Effective mass along ∇x from the ground state's density, in a square lattice with plane group p4mm

In the infinite continuum, H = −∇² + (∇²√ρ)/√ρ has ground state √ρ, where

ρ = 1 − 0.1 C₁ − 0.2 C₂
C₁ = cos 2x + cos 2y
C₂ = cos 2x cos y + cos x cos 2y

For small k along ∇x the lowest band is φ|k|². Bound φ = m/m*, which is also a mean-field condensate's superfluid fraction at this density.

Bounds are rounded outwards (lower ones down, upper ones up). Percentages come from the printed numbers.

For periodic u, the state √ρ exp(iκ(x + u)) has energy κ²J, where J = ⟨ρ|∇(x + u)|²⟩ is a mean over the cell. The best u is exact to order κ², so φ = min J. Subdivision and a term-by-term estimate prove 0.4 ≤ ρ ≤ 1.27, so φ ≥ 0.4. By Cauchy–Schwarz, any conserved current also gives a lower bound. A uniform one gives φ ≥ 1/⟨1/ρ⟩ ≥ 0.96, and straight streamlines (Leggett) the mean of each line's harmonic mean, φ ≥ 0.97. At fixed x, ρ averages to 1 − 0.1 cos 2x, so the best u(x) gives the harmonic mean of that, φ ≤ 0.995.

Any u has a residual r = ∇·ρ∇(x + u), and correcting it would lower J by exactly ⟨r (−∇·ρ∇)⁻¹ r⟩. Replacing ρ there by its extremes puts the minimum between J − R/0.4 and J − R/1.27, where R = ⟨r (−∇²)⁻¹ r⟩. These 16 waves are needed, with −∇²f = tf:

wave | t | mean square
f₁ = sin 2x | 4 | 1/2
f₂ = sin 2x cos y | 5 | 1/4
f₃ = sin x cos 2y | 5 | 1/4
f₄ = sin x | 1 | 1/2
f₅ = sin x cos y | 2 | 1/4
f₆ = sin 2x cos 2y | 8 | 1/4
f₇ = sin 3x cos y | 10 | 1/4
f₈ = sin x cos 3y | 10 | 1/4
f₉ = sin 3x cos 2y | 13 | 1/4
f₁₀ = sin 2x cos 3y | 13 | 1/4
f₁₁ = sin 4x | 16 | 1/2
f₁₂ = sin 4x cos y | 17 | 1/4
f₁₃ = sin x cos 4y | 17 | 1/4
f₁₄ = sin 3x cos 3y | 18 | 1/4
f₁₅ = sin 4x cos 2y | 20 | 1/4
f₁₆ = sin 2x cos 4y | 20 | 1/4

∇x·∇C₁ = −2 f₁ and ∇x·∇C₂ = −2 f₂ − f₃. So u = 0 has r = 0.2 f₁ + 0.4 f₂ + 0.2 f₃ and R = 0.2²×(1/2)/4 + 0.4²×(1/4)/5 + 0.2²×(1/4)/5 ≈ 0.01500, giving 0.962 ≤ φ ≤ 0.989, which gains nothing from below. Next vary u in f₁, f₂ and f₃.

−∇·(C₁∇f₁) = 4 f₆ + 4 f₁₁
−∇·(C₂∇f₁) = f₃ + 3 f₉ + 4 f₁₂
−∇·(C₁∇f₂) = (3/2) f₂ + (7/2) f₁₀ + (9/2) f₁₂
−∇·(C₂∇f₂) = (1/4) f₅ + (5/4) f₇ + (5/4) f₈ + 2 f₁₁ + (9/4) f₁₄ + (5/2) f₁₅
−∇·(C₁∇f₃) = −(3/2) f₃ + (1/2) f₄ + (7/2) f₉ + (9/2) f₁₃
−∇·(C₂∇f₃) = (1/2) f₁ − (1/4) f₅ + (5/4) f₇ − (5/4) f₈ + (9/4) f₁₄ + (5/2) f₁₆

With coefficients c₁, c₂ and c₃, J = 1 − 0.2 c₁ − 0.2 c₂ − 0.1 c₃ + 2 c₁² − 0.1 c₁c₃ + 1.2125 c₂² + 1.2875 c₃². Near its minimum, u = 0.051 f₁ + 0.082 f₂ + 0.041 f₃ has J ≈ 0.984610 and
r = 0.0001 f₁ + 0.0023 f₂ − 0.00095 f₃ + 0.00205 f₄ + 0.00205 f₅ + 0.0204 f₆ + 0.03075 f₇ + 0.01025 f₈ + 0.04495 f₉ + 0.0287 f₁₀ + 0.0532 f₁₁ + 0.0777 f₁₂ + 0.01845 f₁₃ + 0.05535 f₁₄ + 0.041 f₁₅ + 0.0205 f₁₆.
Then R ≈ 0.000348 (its largest parts being 26% from f₁₂, 25% from f₁₁ and 12% from f₁₄), so 0.98374 ≤ φ ≤ 0.98434. The best u has the symmetry of ∇x·∇ρ, and all such waves up to a cutoff give:

symmetrized waves in u | J ≤ | φ ≥ | φ ≤ | width/(1 − φ) | time
5 with t ≤ 5 | 0.98461 | 0.98373 | 0.98434 | 3.9% | 0.9 ms
11 with t ≤ 13 | 0.98451 | 0.98379 | 0.98428 | 3.1% | 0.8 ms
25 with t ≤ 32 | 0.984183 | 0.984156 | 0.984175 | 0.12% | 0.7 ms
56 with t ≤ 72 | 0.98416954 | 0.98416924 | 0.98416945 | 0.0013% | 1 ms

So 1.01608518 ≤ m*/m ≤ 1.01608541. Second order in ρ − 1 gives 1 − 0.01500, which is provably too high, by about 5.2% of 1 − φ.

Changing the modulation gives:

ρ | second order | certified φ
1 − 0.05 C₁ − 0.1 C₂ | 0.9963 | [0.9961, 0.9962]
1 − 0.2 C₂ | 0.9900 | [0.9898, 0.9899]
1 − 0.1 C₁ | 0.9950 | [0.9949, 0.9950]